The vertical singlet–triplet gap of carbonyl fluoride, by partitioning

Carbonyl fluoride, F₂CO, is planar (yz), with C–O in that order along the twofold axis z. It has C–F = 1.32 Å, C–O = 1.17 Å and ∠FCO = 126°. Ĥ is the Coulomb Hamiltonian of 24 electrons (8 more are frozen) in 14 orbitals: 4a₁² 2b₂² 5a₁² 6a₁² 3b₂² 1b₁² 7a₁² 1a₂² 8a₁² 4b₂² 2b₁² 5b₂² of Hartree–Fock (RHF) in cc-pVDZ, and the lowest 2 of the 4 virtual combinations closest to the STO-3G space. Its rounded integrals define a finite-basis problem, not the continuum one. Energies are in mEh, with totals counted from E(RHF) = −311.633 Eh. The Fock levels are 4a₁ −1756 (77% on F), 2b₂ −1681 (87% on F), 5a₁ −1481 (63% on O), 6a₁ −950 (73% on F), 3b₂ −857 (70% on F), 1b₁ −808 (71% on F), 7a₁ −798 (60% on F), 1a₂ −718 (100% on F), 8a₁ −700 (55% on O), 4b₂ −695 (99% on F), 2b₁ −573 (65% on O), 5b₂ −553 (82% on O), 3b₁ 213 (61% on C) and 9a₁ 426 (57% on C). Percentages are uncertified weights of orbitals on sets of like atoms and, below, of vectors in excitations i → a of the RHF determinant (only the largest are listed). The active orbitals are then relaxed to minimize the mean energy of the two states below (CASSCF), and keep their names.

Bound G = E(triplet) − E(singlet) between the lowest states of each spin in these orbitals (labels in C₂v), from growing sets of perturbatively selected configurations. Bounds are rounded outwards. Widths are taken from the printed bounds; other table entries, intermediate steps and diagnostics use unrounded values.

As an exception, the bounds on G come from the printed bounds on the two energies. The Ritz bound U is rounded up.

Each set starts from the heaviest configuration in its spin's lowest state, as found by an untimed diagonalization. The kept configurations give a Ritz bound U, with residual r. Replacing Ĥ's block among the others by anything smaller gives a lower bound, as a small Schur complement. Two choices are a flat floor q, and a scaled diagonal U + κ(D − U), with D each configuration's mean energy. The best q and κ are found from that whole block, and proved by Cholesky factorizations. For small r, the scaled bound is usually about U − e₂/κ, where e₂ = Σr²/(D − U) is the second-order correction.

The singlet (861 ¹A₁ states) starts from RHF's occupations. Its largest second-order terms are 18.8 (2b₁² → 3b₁²), 5.59 (6a₁ 1b₁ → 3b₁ 9a₁) and 4.44 (6a₁² → 9a₁²). With a residual norm of 315.29 and q = 417, the flat bound is 214.43 − √(202.57² + 315.29²) ≈ −160.4.
kept | ms | U | ‖r‖ | q | flat bound | e₂ | κ | scaled bound | state that limits κ
1 | 210 | 11.9 | 315 | 417 | −160.4 | 65.8 | 0.58 | −87.9 | 40% 2b₁ → 3b₁
5 | 210 | −16.9 | 260 | 603 | −111.8 | 35.2 | 0.61 | −72.0 | 17% 2b₁ 5b₂² → 3b₁ 9a₁²
20 | 190 | −36.6 | 191 | 690 | −85.5 | 15.4 | 0.62 | −61.4 | 19% 2b₁ 5b₂² → 3b₁ 9a₁²
66 | 190 | −48.8 | 85.4 | 715 | −59.6 | 2.66 | 0.65 | −53.2 | 38% 2b₁ 5b₂² → 3b₁ 9a₁²
168 | 300 | −51.17 | 35.8 | 718 | −53.01 | 0.382 | 0.66 | −51.78 | 46% 4b₂ 5b₂ → 3b₁²
388 | 420 | −51.530 | 10.8 | 1419 | −51.615 | 0.0305 | 0.70 | −51.576 | 27% 8a₁ 4b₂² → 3b₁² 9a₁
With 168 kept, the scaled bound is 0.22 under the uncertified −51.561, and the flat one 1.4.

The triplet (1026 ³A₂ states) starts from 5b₂ → 3b₁. Its largest second-order terms are 14.2 (2b₁ 5b₂ → 3b₁²), 7.20 (3b₂ → 3b₁) and 4.77 (3b₂ 2b₁ → 3b₁²). With a residual norm of 298.32 and q = 450, the flat bound is 353.30 − √(96.70² + 298.32²) ≈ 39.
kept | ms | U | ‖r‖ | q | flat bound | e₂ | κ | scaled bound | state that limits κ
1 | 350 | 256.7 | 298 | 450 | 39.7 | 70.5 | 0.44 | 133.8 | 74% 4b₂ → 3b₁
8 | 320 | 224.1 | 248 | 452 | 47.2 | 30.8 | 0.48 | 159.9 | 72% 4b₂ → 3b₁
21 | 330 | 212.4 | 199 | 632 | 127.9 | 18.0 | 0.57 | 180.0 | 40% 1a₂ 8a₁ → 3b₁²
75 | 400 | 201.1 | 121 | 633 | 163.3 | 5.99 | 0.58 | 190.3 | 39% 1a₂ 8a₁ → 3b₁²
197 | 370 | 196.1 | 56.1 | 636 | 185.0 | 1.01 | 0.63 | 194.3 | 53% 1a₂ → 9a₁
464 | 690 | 195.174 | 13.3 | 1385 | 195.012 | 0.0538 | 0.71 | 195.093 | 34% 1b₁ 1a₂ 2b₁ → 3b₁² 9a₁
With 197 kept, the scaled bound is 0.82 under the uncertified 195.119, and the flat one 10. Ignoring the signs outside the kept 197, as Gershgorin's discs do, would cut κ from 0.63 to −0.28.

Factorizations show that no other symmetry of either spin in this space falls below its bound. Row by row, with the better lower bound, G lies in [121.9, 344.6], [176.8, 296.1], [216.6, 273.8], [239.1, 254.3], [245.47, 247.88] and [246.623, 246.750]. The last is [6.7109, 6.7145] eV, with a width of 0.051% of the uncertified |G| = 246.7 mEh. In this space the singlet is lower, as row 1 is the first to show.

Varying C–O, with new orbitals and about 45% kept:
C–O | singlet | energy | triplet | energy | G
1.00 Å | ¹A₁, 97% RHF's occupations | [24.646, 24.680] | ³A₂, 93% 5b₂ → 3b₁ | [385.42, 385.57] | [360.740, 360.924]
1.17 Å | ¹A₁, 94% RHF's occupations | [−51.576, −51.530] | ³A₂, 93% 5b₂ → 3b₁ | [195.093, 195.174] | [246.623, 246.750]
1.40 Å | ¹A₁, 89% RHF's occupations | [−8.250, −8.243] | ³A₂, 91% 5b₂ → 3b₁ | [145.790, 145.797] | [154.033, 154.047]
1.60 Å | ¹A₁, 75% RHF's occupations | [65.218, 65.225] | ³A₂, 84% 5b₂ → 3b₁ | [165.733, 165.738] | [100.508, 100.520]
1.90 Å | ¹A₁, 55% RHF's occupations | [153.036, 153.045] | ³B₂, 90% 5b₂ → 9a₁ | [196.944, 196.947] | [43.899, 43.911]

So G falls at each step from 1.00 Å to 1.90 Å.